A Delsarte–Yudin test of an extended cyclic code of length 27 and dimension 5 over GF(3) as a ground state of 1/(r² + 2) on S⁵³

N = 243 classical particles lie on the unit sphere in ℝ⁵⁴, and r is the chord between two. The energy E sums 1/(r² + 2) over all 29403 pairs, and E₀ is its minimum. The candidate is the sequences of length 26 over GF(3) that obey the linear recurrence with characteristic polynomial z⁵ + z⁴ + 2z³ + z² + 1, each followed by its sum, with each symbol replaced by a vertex of an equilateral triangle centred at 0 and the whole vector normalized.

Bounds are rounded outwards (lower ones down, upper ones up). Unlike other decimals, differences from a bound (also as percentages) use its printed value.

Words that differ in w places have the inner product 1 − (1/18)w. The code is linear, and listing it gives each word's partners as 4 at w = 14, 26 at w = 15, 104 at w = 17, 26 at w = 18, 52 at w = 20, 26 at w = 21, 2 at w = 26, 2 at w = 27.

With t = x·y = 1 − r²/2, a pair has f(t) = 1/(4 − 2t). The zonal polynomials of S⁵³ are P₁ = t, P₂ = (54t² − 1)/53, P₃ = (56t³ − 3t)/53, P₄ = (3248t⁴ − 336t² + 3)/2915, … Decimals are calculated from unrounded values, and then rounded.
t | partners n | f | P₂ | P₃ | P₄
−1/2 | 2 | 1/5 | 25/106 | −11/106 | 122/2915
−4/9 | 2 | 9/44 | 29/159 | −2612/38637 | 83143/3825063
−1/6 | 26 | 3/13 | 1/106 | 13/2862 | −62/47223
−1/9 | 52 | 9/38 | −1/159 | 187/38637 | −857/3825063
0 | 26 | 1/4 | −1/53 | 0 | 3/2915
1/18 | 104 | 9/35 | −5/318 | −229/77274 | 0.00068401
1/6 | 26 | 3/11 | 1/106 | −13/2862 | −62/47223
2/9 | 4 | 9/32 | 5/159 | −38/38637 | −3383/1738665
So E/N = ½ Σ n f = 64461/2128. The candidate's structure factors S_k = 1 + Σ n P_k are S₁ = 0, S₂ = 0, S₃ = 854/1431, S₄ = 805649/708345, so it's a 2-design. Any configuration's S_k are sums of squares, and for h = Σ c_k P_k,
2E/N = 243c₀ − h(1) + Σ n (f − h) + Σ_(k≥1) c_k S_k.
A bound needs h ≤ f and c₁, c₂, … ≥ 0.

In an ideal 3-design, the 242 partners would have Σt = −1, Σt² = 7/2, Σt³ = −1. Gauss quadrature puts them at the roots of 376t² + 106t − 5, that is at −0.3231, 0.0412, with weights 30.09, 211.91. Let h touch f nearby. The divided differences of f at −1/3, −1/3, 0, 0 are
order 0: 3/14, 3/14, 1/4, 1/4
order 1: 9/98, 3/28, 1/8
order 2: 9/196, 3/56
order 3: 9/392
Newton's products expand as
t + 1/3 = 1/3 + P₁
(t + 1/3)² = 7/54 + (2/3) P₁ + (53/54) P₂
(t + 1/3)²t = 1/81 + (83/504) P₁ + (53/81) P₂ + (53/56) P₃
So h = 443/1764 + (2771/21952) P₁ + (53/882) P₂ + (477/21952) P₃. The slack f − h = (9/392)(t + 1/3)²t²/(2 − t) is nonnegative on [−1, 1). Hence E₀/N ≥ (243c₀ − h(1))/2 = (243 × 443/1764 − 45/98)/2, and
30.28316 ≤ E₀/N ≤ 30.29183.

These bounds differ by 0.00867, which is 8.7% of the 0.100 saved over random positions. Of the slack, 0.7% comes from t = −1/2, 0.3% from t = −4/9, 1.2% from t = −1/6, 2.0% from t = −1/9, 3.3% from t = 1/18, 13.1% from t = 1/6, 4.5% from t = 2/9 and 74.9% from S₃.

Lower degrees give 30.18 (degree 1, contacts at −0.004) and 30.260 (degree 2, contacts at −1, 0.01).